Exactly solvable pieces for the spin-1 Heisenberg model on the ruby lattice, J = (1, 3/4)

Spins 1 sit on the infinite ruby lattice (3.4.6.4). Its 2D cell has six sites (A1 to A6), and A4(0,1) is A4 shifted by (0,1) cells. Each cell's twelve bonds form two symmetry classes:
class 1, J₁ = 1: A1–A3, A1–A6, A2–A4, A2–A5, A3–A6, A4–A5 (making triangles)
class 2, J₂ = 3/4: A1–A2, A1–A4(0,1), A2–A3(−1,0), A3–A5(0,1), A4–A6(−1,0), A5–A6 (making hexagons)
H = Σ J Sᵢ·Sⱼ counts each bond once, with ħ = 1. Bound the ground-state energy per site, e.

Decimal bounds are rounded outwards (lower ones down, upper ones up). Gaps and percentages come from the printed numbers.

Let cₖ be the mean of ⟨S·S⟩ over class k. The classes have 1 and 1 bonds per site, so e = c₁ + (3/4)c₂. An operator inequality on a small piece, averaged over its symmetry copies, constrains c₁ and c₂ in any state. Minimizing e under such constraints gives a lower bound. A piece's sites are numbered as listed, and a sum of spins shares its letter with its quantum number.

Single bonds allow −2 ≤ c₁, c₂ ≤ 1, so e ≥ −7/2, with the optimum c = (−2, −2).

Stars.
(a) On the three-arm star {A1, A2, A3, A6}, K = S₂+S₃+S₄ and T = S₁+K give S₁·K = (1/2)T(T+1) − (1/2)K(K+1) − 1, with minimum −4 at (K, T) = (3, 2) (next −3 at (2, 1), then −2 at (1, 0)). Its bonds 1–3, 1–4 (class 1) and 1–2 (class 2) give 2c₁ + c₂ ≥ −4, which the last optimum's −6 violates.
(b) On the four-arm star {A1, A2, A3, A6, A4(0,1)}, K = S₂+S₃+S₄+S₅ and T = S₁+K give S₁·K = (1/2)T(T+1) − (1/2)K(K+1) − 1, with minimum −5 at (K, T) = (4, 3) (next −4 at (3, 2), then −3 at (2, 1)). Its bonds 1–3, 1–4 (class 1) and 1–2, 1–5 (class 2) give 2c₁ + 2c₂ ≥ −5, which the last optimum's −8 violates.
By (a) and (b), e = (1/4)(2c₁ + c₂) + (1/4)(2c₁ + 2c₂) ≥ −1 − 5/4 = −9/4, now at c = (−3/2, −1).

Simplices.
(c) On the triangle {A1, A3, A6}, T = S₁+S₂+S₃ gives S₁·S₂ + S₁·S₃ + S₂·S₃ = (1/2)T(T+1) − 3, with minimum −3 at T = 0 (next −2 at 1, then 0 at 2). Its three bonds of class 1 give 3c₁ ≥ −3, which the last optimum's −9/2 violates.
By (b) and (c), e = (3/8)(2c₁ + 2c₂) + (1/12)(3c₁) ≥ −15/8 − 1/4 = −17/8, now at c = (−1, −3/2).

Complete multipartite pieces gain nothing, as c = (−1, −3/2) still satisfies the one inequality kept for these pieces: 2c₁ + 2c₂ ≥ −6, from equal weights on the square {A1, A5, A2, A6} (opposite corners first).

Pieces with weighted inner bonds.
(d) On the 5-site piece {A1, A2, A4(0,1), A3, A6}, K = S₄+S₅, L = S₂+S₃+K and T = S₁+L give S₁·L + S₄·S₅ = (1/2)T(T+1) − (1/2)L(L+1) + (1/2)K(K+1) − 3, with minimum −5 at (K, L, T) = (0, 2, 1) and (1, 3, 2) (next −4). Its bonds 1–4, 1–5, 4–5 (class 1) and 1–2, 1–3 (class 2) give 3c₁ + 2c₂ ≥ −5, which the last optimum's −6 violates.
(e) On the 5-site piece {A1, A2, A4(0,1), A3, A6}, K = S₄+S₅, L = S₂+S₃+K and T = S₁+L give 2S₁·L + S₄·S₅ = T(T+1) − L(L+1) + (1/2)K(K+1) − 4, with minimum −9 at (K, L, T) = (1, 3, 2) and (2, 4, 3) (next −8 at (0, 2, 1)). Its bonds 1–4, 1–5, 4–5 (class 1) and 1–2, 1–3 (class 2), counted with their weights, give 5c₁ + 4c₂ ≥ −9, which the last optimum's −11 violates.
By (d) and (e), e = (1/8)(3c₁ + 2c₂) + (1/8)(5c₁ + 4c₂) ≥ −5/8 − 9/8 = −7/4, now at c = (−1, −1).

Trial states give upper bounds.
Point the spins in a plane, with A1 at 0°, A2 at 180°, A3 at 120°, A4 at 300°, A5 at 60°, A6 at 240°, and turn them by 120° and 240° per cell along the two axes. Then c₁ = cos 120° and c₂ = cos 180°, so e ≤ −5/4 = −1.25.
Put A2 and A6 down and A1, A3, A4 and A5 up, reversing with each step along the second axis. Then 4 of 6 and 6 of 6 bonds are antiparallel, so c = (−1/3, −1) and e ≤ −13/12 < −1.0833.
On each antiparallel bond, with i up and j down, now apply exp(−2iθ SˣᵢSʸⱼ), and write s = sin θ, u = cos θ. These gates commute, and a partner of spin S shortens a site's mean spin by u^(2S). Summing 2S over a site's partners gives m = 6 (A1, A3, A4, A5) and 8 (A2, A6). With g = uᵐ⁻¹, a gated bond's ⟨S·S⟩ is multiplied by gᵢgⱼ + s(gᵢ + gⱼ), and any other's by u^(2S) for each partner that its ends don't share:
  c₁ = (1/3)u⁸ − (2/3)u¹² − (2/3)su⁵ − (2/3)su⁷
  c₂ = −(1/3)u¹⁰ − (2/3)u¹² − (4/3)su⁵ − (2/3)su⁷
At s = 0.18, c ≈ (−0.4724, −1.1578) and e ≤ −1.3407.
Or isolate the triangles {A1, A3, A6} and {A2, A4, A5}, repeated in every cell. Rotation-averaged ground states make all other bonds vanish. On {A1, A3, A6}, the levels are those of (c). So e ≤ (−2 × 3)/6 = −1.

Each row keeps the pieces above it, except in the last column. Gaps run from the exact fractions above to the −1.3407 of the gated state, relative to its magnitude.
pieces added | inequalities kept for these pieces (the strongest for each left side) | e ≥ | gap | e ≥ from these and single bonds
single bonds | 4 | −3.5000 | 161% | −3.5000
stars | 5 | −2.2500 | 68% | −2.2500
simplices | 1 | −2.1250 | 58% | −2.5000
complete multipartite pieces | 1 | −2.1250 | 58% | −2.7500
pieces with weighted inner bonds | 10 | −1.7500 | 31% | −1.7500
The last column also rests on:
  for simplices, e = (3/4)c₂ + (1/3)(3c₁) ≥ −3/2 − 1 = −5/2
  for complete multipartite pieces, e = (1/4)c₁ + (3/8)(2c₁ + 2c₂) ≥ −1/2 − 9/4 = −11/4
Of the inequalities kept in all rows together, eleven aren't printed above, as no bound in the table needs them.

So −1.7500 ≤ e ≤ −1.3407. The gated state leaves slack 1.2672 in (d) and 2.0068 in (e). Multiplied by 1/8 and 1/8, that is 39% and 61% of the gap of 0.4093. With e ≤ −1.3407, single bonds and the lettered inequalities force −1.000 ≤ c₁ ≤ 0.160; c₂ ≤ −0.454.

Varying J₂ alone also uses:
  2c₂ ≥ −3, from equal weights on the two-arm star {A1, A2, A4(0,1)}
The bound is then a broken line:
J₂ | optimal c | e ≥
0 to 4/5 | (−1, −1) | −1 − J₂
4/5 to 2 | (−3/5, −3/2) | −3/5 − (3/2)J₂